Boundary terms in a cluster bound for the Hubbard model with exchange on the two-leg ladder at n = 1

Spin-½ electrons move on an infinite one-dimensional lattice with sites A and B in each cell. Each cell's bonds, with the far end's cell offset in brackets, are of two types:
  α (legs): A–A(1), B–B(1), with t = 1, J = −1
  β (rungs): A–B, with t = 1.5, J = −2.25
Each site has three bonds.

  H = Σ_bonds [−t T_ij + J S_i·S_j] + Σ_sites (U/2) q_i²,

with T_ij = Σ_σ (c†_iσ c_jσ + h.c.), q_i = n_i − 1 and S_i the spin at i. Here U = 6. There is n = 1 electron per site, and e is the ground-state energy per site.

Take the cluster A0 B0 A1 B1 A2, with sites numbered 1 to 5 in that order. Sites are named by position, so B1 is site B of cell 1. Which equalities between the means of equivalent operators raise its lower bound on e most, once the weights of H's own terms are optimized?

Bounds are rounded outwards (lower ones down, upper ones up), and a tiny safety margin can shift even round values. Gaps and percentages come from the printed numbers.

Averaging a ground state over the lattice's symmetries keeps its energy and gives equivalent terms equal means. All sites are equivalent. So if a cluster operator h has the same total coefficient, for each type of term, as one cell of H, then 2e = ⟨h⟩, which is at least the lowest level λ of h over all sectors of particle number and Sᶻ. Particle–hole symmetry makes a chemical potential unnecessary. A cluster's means refer to the lowest state of h, or to a mixture if there are several. The cluster has the bonds α 13 24 35, β 12 34. Equal weights give
  h = −(2/3)(T_13 + T_24 + T_35) − 0.75(T_12 + T_34) + 1.2(q_1² + q_2² + q_3² + q_4² + q_5²) − (2/3)(S_1·S_3 + S_2·S_4 + S_3·S_5) − 1.125(S_1·S_2 + S_3·S_4),
and e ≥ −0.63281. The largest sector has 100 states. Some of the means that should agree are (uncertified)
  q_1² 0.265, q_2² 0.232, q_3² 0.325, q_4² 0.261, q_5² 0.101;
  T_13 0.991, T_24 0.748, T_35 0.576;
  S_1·S_3 −0.109, S_2·S_4 −0.001, S_3·S_5 0.011;
  T_12 0.792, T_34 0.971;
  S_1·S_2 −0.016, S_3·S_4 −0.085.
The optimized weights round to
  h = −T_13 − 0.44 T_24 − 0.56 T_35 − 0.41 T_12 − 1.09 T_34 − 1.06 S_1·S_3 − 0.31 S_2·S_4 − 0.63 S_3·S_5 − 0.66 S_1·S_2 − 1.59 S_3·S_4 + 1.21 q_1² + 0.57 q_2² + 2.71 q_3² + 1.31 q_4² + 0.2 q_5².
With 0, 1, 2, … electrons the lowest levels are about 6.00, 2.27, 0.47, −0.52, −0.99, −1.150, −0.99, −0.52, 0.47, 2.27, 6.00. The proved minimum gives e ≥ −1.14979/2 ≥ −0.57490. A separate certificate, not shown, has less rounded coefficients, and its own minimum over all particle numbers gives −0.57461.

Upper bounds come from trial states. Uncorrelated sites, filled at random so as to minimize just the on-site terms, have energy 0. A Hartree–Fock state (local spins up to 0.50, a net spin of 0.50 per site) gives e ≤ −0.53124. A matrix-product state of bond dimension 1 gives e ≤ −0.53124, with Sᶻ = 1 per cell. A gap is the distance from a lower bound to −0.53124, relative to the energy 0.53124 gained over the uncorrelated sites.

If operators F and G are equivalent in the lattice, a multiple of F − G may be added to h, and the best one forces ⟨F⟩ = ⟨G⟩. We write X_ij = Σ_σ (c†_iσ c_jσ + h.c.)(n_i,−σ − ½), S_ij = ½ c†_i σ c_j + h.c. (σ being the Pauli matrices) and R_kij = c†_k↑ c†_k↓ (c_i↓ c_j↑ + c_j↓ c_i↑) + h.c. For the five types of operator whose means disagree most, among simple ones on up to three orbitals, imposing just the most violated relation gives
  S_1·S_23 − S_3·S_45, with mean 0.021: e ≥ −0.57014;
  S_5·S_23 − S_2·S_45, with mean 0.020: e ≥ −0.57267;
  q_4² T_25 − q_3² T_25, with mean 0.019: e ≥ −0.57129;
  q_4² T_35 − q_3² T_24, with mean 0.018: e ≥ −0.57001;
  q_5² T_24 − q_2² T_35, with mean 0.017: e ≥ −0.57181.
Each step below makes such trials and keeps the best, reoptimizing all coefficients. An arrow is a translation, and ~ another symmetry.
step | F | G | their sites | ⟨F⟩, ⟨G⟩ before | both after | lower bound | its rise as a share of the starting gap
1 | q_4² T_35 | q_3² T_24 | B1 A1 A2 ~ A1 B0 B1 | 0.127, 0.109 | 0.122 | −0.57001 | 11%
2 | X_23 | X_54 | B0 A1 ~ A2 B1 | 0.193, 0.173 | 0.192 | −0.56877 | 2.9%
3 | S_4·S_23 | S_3·S_14 | B1 B0 A1 ~ A1 A0 B1 | −0.240, −0.253 | −0.246 | −0.56769 | 2.5%
4 | R_423 | R_123 | B1 B0 A1 ~ A0 B0 A1 | 0.132, 0.128 | 0.129 | −0.56686 | 1.9%
5 | q_5² T_34 | q_1² T_34 | A2 A1 B1 ~ A0 A1 B1 | 0.119, 0.115 | 0.115 | −0.56666 | 0.5%
6 | X_45 | X_41 | B1 A2 ~ B1 A0 | 0.189, 0.185 | 0.187 | −0.56653 | 0.3%

Optimizing the weights of H's terms imposes 10 relations and gives −0.57461. Whole families, with P_ij = c†_i↑ c†_i↓ c_j↓ c_j↑ + h.c. and Y_ij = Σ_σ (c†_iσ c_jσ + h.c.)(n_i,−σ − n_j,−σ)², add to that:
family | more relations | lower bound | share of that gap closed
+ q_i² q_j² | 5 | −0.56653 | 19%
+ q_k² T_ij | 11 | −0.56661 | 18%
+ P_ij | 5 | −0.56776 | 16%
+ q_i q_j | 5 | −0.56785 | 16%
+ S_k·S_ij | 6 | −0.56798 | 15%
+ q_k² S_i·S_j | 17 | −0.56842 | 14%
+ X_ij | 6 | −0.56923 | 12%
+ R_kij | 6 | −0.57360 | 2.3%
+ q_k T_ij | 6 | −0.57362 | 2.3%
+ Y_ij | 3 | −0.57410 | 1.2%
+ S_i·S_j | 2 | −0.57411 | 1.2%
+ the families on up to two orbitals together | 26 | −0.56570 | 21%
+ the families on up to three orbitals together | 72 | −0.56561 | 21%
The first eight families' largest mismatches at the optimized weights are q_4² q_5² 0.057 against q_2² q_3² 0.042; q_4² T_25 0.122 against q_3² T_25 0.103; P_23 −0.042 against P_45 −0.057; q_2 q_3 −0.042 against q_4 q_5 −0.057; S_1·S_23 −0.232 against S_3·S_45 −0.253; q_3² S_2·S_5 0.034 against q_4² S_2·S_5 0.030; X_23 0.199 against X_45 0.183; R_145 −0.105 against R_514 −0.115.
The last row took 1 s from a warm start, and the six chosen relations reach 90% of its gain over their starting point.

The gap 0.03437 of the best bound splits among the terms of H by the difference of their uncertified means:
term | coefficient per site | mean in the bound | in the best trial state | part of the gap
q_i² | 3 | 0.2466 | 0.0000 | −0.740
T_ij on α bonds | −1 | 0.7589 | 0.0000 | 0.759
S_i·S_j on α bonds | −1 | −0.0159 | 0.2500 | −0.266
T_ij on β bonds | −0.75 | 0.7706 | 0.0000 | 0.578
S_i·S_j on β bonds | −1.125 | −0.0138 | 0.2500 | −0.297

Result: −0.56561 ≤ e ≤ −0.53124, a gap of 6.5%. The lower bound comes from adding the families on up to three orbitals together, by a separate certificate that is not shown.